The quadrupole moment Θ_xx of sulfur dioxide from density matrices under an energy cap

Sulfur dioxide, SO₂, lies in the yz plane, with z pointing from S along the bisector of its two equal bonds. It has S–O = 1.46 Å and ∠OSO = 118°. Ĥ is the Coulomb Hamiltonian of 8 electrons (24 more are frozen) in 7 orbitals: 2b₁² 5b₂² 1a₂² 8a₁² of Hartree–Fock (RHF) in cc-pVDZ, and the 3 virtual combinations closest to the STO-3G space. Its rounded integrals define a finite-basis problem, not the continuum one. Energies are in mEh, with totals counted from E(RHF) = −547.177 Eh. The Fock levels are 2b₁ −650 (54% on O), 5b₂ −525 (100% on O), 1a₂ −499 (100% on O), 8a₁ −485 (69% on O), 3b₁ 72 (54% on S), 9a₁ 426 (55% on S) and 6b₂ 505 (63% on S). Percentages are uncertified weights of orbitals on sets of like atoms and, below, of vectors in excitations i → a of the RHF determinant (only the largest are listed).

ψ is the lowest of 136 ¹A₁ states (in C₂v), and A is the quadrupole moment Θ_xx, ½Σq(3x² − r²) over all charges q, about the centre of nuclear charge (in ea₀²). Operators are projected on these states. Enclose ⟨A⟩ in ψ by semidefinite programs over the 197 elements of the one- and two-electron density matrices, given the electron number N, the spin S and an upper bound U on the energy. Bounds are rounded outwards. Widths are taken from the printed bounds; other table entries, intermediate steps and diagnostics use unrounded values.

The one-electron matrix of A has the rounded eigenvalues −1.38, 1.27, 1.76, 1.92, 2.35, 2.72, 3.46, and the nuclei and frozen electrons add −13.04. Filling the unrounded ones from either end with 4 pairs gives A₋ = −6 ≤ A ≤ A₊ = 7.9. Shell by shell, RHF gives −13.039 (nuclei and frozen electrons) + 2×0.284 (2b₁) + 2×3.457 (5b₂) + 2×1.917 (1a₂) + 2×2.710 (8a₁) ≈ 3.70. Every state has ⟨O†O⟩ ≥ 0 for O ~ aa (D), a†a† (Q) and a†a (G), and ⟨O†O + OO†⟩ ≥ 0 for aaa (T1) and a†aa (T2). For O ~ a†a that keep its spin and spatial symmetry, the eigenstate ψ also obeys 3 Brillouin equations ⟨[Ĥ, O]⟩ = 0 (B) and, being the lowest, stability, ⟨[O†, [Ĥ, O]]⟩ ≥ 0 (St). So ⟨A⟩ lies between the extremes of A over all density matrices that pass these tests and have ⟨Ĥ⟩ ≤ U; no gap is needed. With U = −73.61, from full CI, verified dual solutions give these intervals, whose widths are in units of 0.535, the distance from RHF's 3.698 to the uncertified true 3.163:
conditions | largest block | seconds | energy ≥ | ⟨A⟩ | width
D and occupations ≤ 2 | 10 | 0.059 | −3409 | [−5.2, 7.9] | 24
DQ | 10 | 0.067 | −513 | [−2.6, 5.6] | 15
DQG | 13 | 0.14 | −80.7 | [2.5, 3.8] | 2.4
DQG + B | 13 | 0.15 | −80.7 | [2.86, 3.36] | 0.93
DQG + T1 + T2 | 86 | 3.0 | −73.97 | [3.03, 3.30] | 0.50
DQG + T1 + T2 + B | 86 | 2.9 | −73.97 | [3.10, 3.22] | 0.22

B removes 62% of the DQG width. It cannot raise the energy bound, since the relaxed set is closed under orbital rotations. T1 and T2 take the distance from that bound to U from 7.09 to 0.36, for which a square-root law predicts a width of 1.3×√(0.36/7.09) ≈ 0.29; it is 0.27. Keeping occupations between 0 and 2, DQG + B gives [2.82, 3.38] without D, [2.58, 3.47] without Q and [−2.4, 4.2] without G.

On states of this N and S, with the squares O†O sorted by O's spin, the DQG certificates read, with rounded multipliers, A − 2.5 ⪰ 0.0399(U − Ĥ) + squares, whose mean in ψ includes 59% from singlet G, 17% from singlet Q and 16% from triplet G; and 3.8 − A ⪰ 0.0419(U − Ĥ) + squares, whose mean in ψ includes 56% from singlet G, 18% from triplet G and 13% from singlet Q. DQG's extreme one-electron density matrices (uncertified) differ most in:
element | of A | at the minimum | in ψ | at the maximum
2b₁–3b₁ | 1.85 | −0.242 | −0.098 | 0.041
3b₁ | 0.68 | 0.164 | 0.098 | 0.081
8a₁–9a₁ | 0.09 | −0.128 | −0.086 | −0.048
1a₂ | 1.92 | 1.896 | 1.933 | 1.948
The minimum has |⟨[Ĥ, O]⟩| = 160 for the rotation of 2b₁ into 3b₁, and a violated doublet T2 condition, led by a†(9a₁) a(6b₂) a(3b₁). The maximum has |⟨[Ĥ, O]⟩| = 170 for the rotation of 2b₁ into 3b₁, and a violated doublet T2 condition, led by a†(2b₁) a(1a₂) a(3b₁).

Looser caps give these intervals, beside the extremes over genuine states under the same cap:
cap U | all ¹A₁ states (uncertified) | DQG | DQG + B | DQG + B + St
none | – | [−6.0, 7.9] | [−4.9, 7.0] | [−3.4, 6.7]
0 (RHF) | [1.4, 5.1] | [1.2, 5.2] | [2.0, 3.9] | [2.0, 3.9]
−68.1 (CISD) | [2.7, 3.7] | [2.3, 4.0] | [2.77, 3.44] | [2.77, 3.44]
−73.61 (full CI) | [3.150, 3.176] | [2.5, 3.8] | [2.86, 3.36] | [2.86, 3.36]

Under the RHF and CISD caps, DQG + B gives a narrower interval than perfect knowledge of which density matrices belong to states would. With no cap, B and St leave 73% of DQG's interval, and B alone 86%. The RHF value, 3.698, is first excluded by DQG + B, and DQG + T1 + T2 + B proves that correlation in this space lowers ⟨A⟩ by 0.47 to 0.60 ea₀². ⟨A⟩ is positive, as DQG is the first to prove.